Weighted clusters for the spin-1/2 Heisenberg model on the stacked triangular lattice, J = (0.5, 1)

Spins 1/2 sit on the infinite stacked triangular lattice (identical layers directly above each other). Its 3D cell has one site (A), and A(1,0,0) is A shifted by (1,0,0) cells. Each cell's four bonds form two symmetry classes:
class 1, J₁ = 0.5: A–A(1,0,0), A–A(0,1,0), A–A(1,−1,0) (in a layer, making sheets)
class 2, J₂ = 1: A–A(0,0,1) (between layers, making chains)
H = Σ J Sᵢ·Sⱼ counts each bond once, with ħ = 1. Bound the ground-state energy per site, e.

Bounds are rounded outwards (lower ones down, upper ones up). Unless stated otherwise, gaps and percentages come from the printed numbers.

Let c₁, c₂ be the means of ⟨S·S⟩ over each class. Then e = 1.5 c₁ + c₂. Adding angular momenta shows 2c₁ + 2c₂ ≥ −3/2 on a four-arm star (A, A(1,0,0), A(−1,0,0), A(0,0,1), A(0,0,−1)) and 6c₁ + 2c₂ ≥ −5/2 on an eight-arm star. Multiplying by 0.375 and 0.125 and summing gives e ≥ −0.8750.

Any state bounds e from above. These repeat a unit along the given cell vectors, perhaps with commuting or disjoint gates on top, so that interval arithmetic can evaluate them on the infinite lattice.
optimized unit | repeated by | e ≤
six unentangled spins | (2,−1,0) (1,1,0) (0,0,2) | −0.4375 + 10⁻⁶
six spins with 24 commuting gates exp(−iθSᶻSᶻ), one a bond, in local axes | (2,−1,0) (1,1,0) (0,0,2) | −0.5502
one 11-site cluster | (2,−1,0) (1,−2,2) (0,2,1) | −0.5039
one 6-site cluster joined by one 4-site and one 2-site gate | (2,−1,0) (1,1,0) (0,0,2) | −0.5476

For Anderson's cluster bound, spread one cell's total couplings, 1.5 for c₁ and 1 for c₂, over the matching terms in a cluster, to make an operator W. Averaged over its symmetry copies, ⟨W⟩ = e in the ground state, so e ≥ λ for its lowest eigenvalue λ. The weights can be tuned, and other terms added with weights that cancel over equivalent places, since neither changes that average. These are six of 44 clusters tried with tuned weights, each the best trade-off of bound and simplicity in its size range, except IV, picked as a weaker contrast:
I, a class-2 bond with three of its 14 neighbours: A, A(0,0,1), A(−1,0,0), A(0,−1,0), A(−1,1,0)
II, A with seven of its eight neighbours: A, A(−1,0,0), A(0,−1,0), A(−1,1,0), A(0,1,0), A(1,−1,0), A(0,0,1), A(0,0,−1)
III, A with its eight neighbours and two further sites: A, A(0,0,1), A(0,0,−1), A(0,0,2), A(0,0,−2), A(1,0,0), A(−1,0,0), A(0,1,0), A(0,−1,0), A(1,−1,0), A(−1,1,0)
IV, a class-1 triangle with nine of its 15 neighbours: A, A(1,0,0), A(0,1,0), A(1,1,0), A(1,−1,0), A(−1,1,0), A(0,0,1), A(0,0,−1), A(1,0,1), A(1,0,−1), A(0,1,1), A(0,1,−1)
V, A with its eight neighbours and four further sites: A, A(0,0,1), A(0,0,−1), A(0,0,2), A(0,0,−2), A(0,0,3), A(0,0,−3), A(1,0,0), A(−1,0,0), A(0,1,0), A(0,−1,0), A(1,−1,0), A(−1,1,0)
VI, A with its eight neighbours and six further sites: A, A(0,0,1), A(0,0,−1), A(0,0,2), A(0,0,−2), A(0,0,3), A(0,0,−3), A(0,0,4), A(0,0,−4), A(1,0,0), A(−1,0,0), A(0,1,0), A(0,−1,0), A(1,−1,0), A(−1,1,0)

The table has certified lower bounds on e, with the number of free weights in brackets. The gap is from a row's best bound to the best trial state's energy, relative to that energy's magnitude, 0.5502.
cluster | sites | bonds by class | equal weights | tuned weights | added pair terms | added four-site terms | gap | seconds
I | 5 | 5+1 | −1.0695 | −0.8822 (2) | −0.8822 (3) | −0.8701 (4) | 58% | <0.1
II | 8 | 9+2 | −0.8440 | −0.6766 (4) | −0.6765 (8) | −0.6681 (49) | 21% | 0.4
III | 11 | 12+4 | −0.8342 | −0.6564 (2) | −0.6559 (3) | none free | 19% | 0.5
IV | 12 | 15+6 | −0.6948 | −0.6721 (2) | −0.6721 (3) | −0.6720 (25) | 22% | 1
V | 13 | 12+6 | −0.8231 | −0.6498 (3) | −0.6444 (7) | −0.6441 (25) | 17% | 2
VI | 15 | 12+8 | −0.8220 | −0.6496 (4) | −0.6437 (13) | not run | 17% | 7
On VI, tuned weights close 63% of the gap from −0.8220 and added pair terms 2.2%. The 11 sites of III beat the 12 of IV by 0.0161.

Number the sites of V from 1 to 13. Each row's terms share its weight evenly.
for | terms | equal weight | mean in a ground state of that W | tuned weight
c₁ | 1–8, 1–9, 1–10, 1–11, 1–12, 1–13 | 0.75 | 0.000 | 1.195
c₁ | 8–10, 8–12, 9–11, 9–13, 10–13, 11–12 | 0.75 | −0.467 | 0.305
c₂ | 1–2, 1–3 | 1/3 | −0.462 | 0.787
c₂ | 2–4, 3–5 | 1/3 | −0.347 | 0.161
c₂ | 4–6, 5–7 | 1/3 | −0.610 | 0.052
Equal weights let c₁ be −0.467 on 8–10 but 0.000 on the equivalent 1–8. Tuning gives these two terms the weights 0.051 and 0.20, and both means become −0.161 in a mixture of the tuned W's lowest states. For total Sᶻ = 1/2, 3/2, 5/2, 7/2, 9/2, W's lowest levels are −0.6498, −0.6498, −0.6498, −0.6369, −0.5783, and no other sector goes below the least of them. With these rounded weights, interval Cholesky factorization proves W ≥ −0.6499, so e ≥ −0.6499. The table's −0.6498 comes from a separate certificate, with the weights tuned to seven decimals.

That optimum still tells apart operators that the lattice makes equivalent. Added terms equalize the sets (a) and (b) in turn, each the best of up to four tried, using three of the four further free weights.
set | added terms | mean just before its turn | weight
(a) | S·S on 1–6, 1–7 | −0.159 | 0.13
(a) | S·S on 2–5, 3–4 | −0.239 | −0.13
(b) | S·S on 1–4, 1–5 | 0.210 | −0.1
(b) | S·S on 2–3 | 0.210 | −0.03
(b) | S·S on 2–6, 3–7 | 0.223 | 0.13
The five earlier weights are now 1.19, 0.31, 0.82, 0.13, 0.05. With this rounding, W ≥ −0.6447, so e ≥ −0.6447, a gain of 0.0052. With unrounded weights, the two steps bring 70% and 30% of the gain. The table's −0.6444 comes from a separate certificate, with all seven free weights tuned to seven decimals.

The best lower bound is the table's entry for VI with added pair terms, whose certificate isn't printed. So −0.6437 ≤ e ≤ −0.5502, which is 0.1127 to 0.2062 below the unentangled state's −0.4375. Diagonalizing 16 sites with periods (2,0,1) (2,−2,−1) (0,2,−2) gives an uncertified −0.5859.
uncertified mean | optimum of cluster VI | best trial state | difference × coefficient in e
c₁ | −0.1577 | −0.1238 | 0.0509
c₂ | −0.4072 | −0.3646 | 0.0426
The last column adds up to 0.0935, which is cluster VI's gap.

Retuning cluster V, without added terms, at other values of J₁ gives these bounds, beside its uncertified means:
J₁ | e ≥ | c₁ | c₂
−0.1 | −0.4896 | 0.15 | −0.44
0.1 | −0.4801 | −0.11 | −0.45
0.3 | −0.5578 | −0.14 | −0.43
0.7 | −0.7493 | −0.17 | −0.39
0.9 | −0.8536 | −0.18 | −0.38
1.3 | −1.0720 | −0.19 | −0.35
Used as a trial state at another J₁, the original ground state has energy e + (3c₁)(J₁ − 0.5), which can't be below that row's bound. Since e ≤ −0.5502, J₁ = 1.3 gives c₁ ≥ (−1.0720 + 0.5502)/2.4 ≥ −0.218 and J₁ = 0.1 gives c₁ ≤ (−0.4801 + 0.5502)/(−1.2) ≤ −0.058.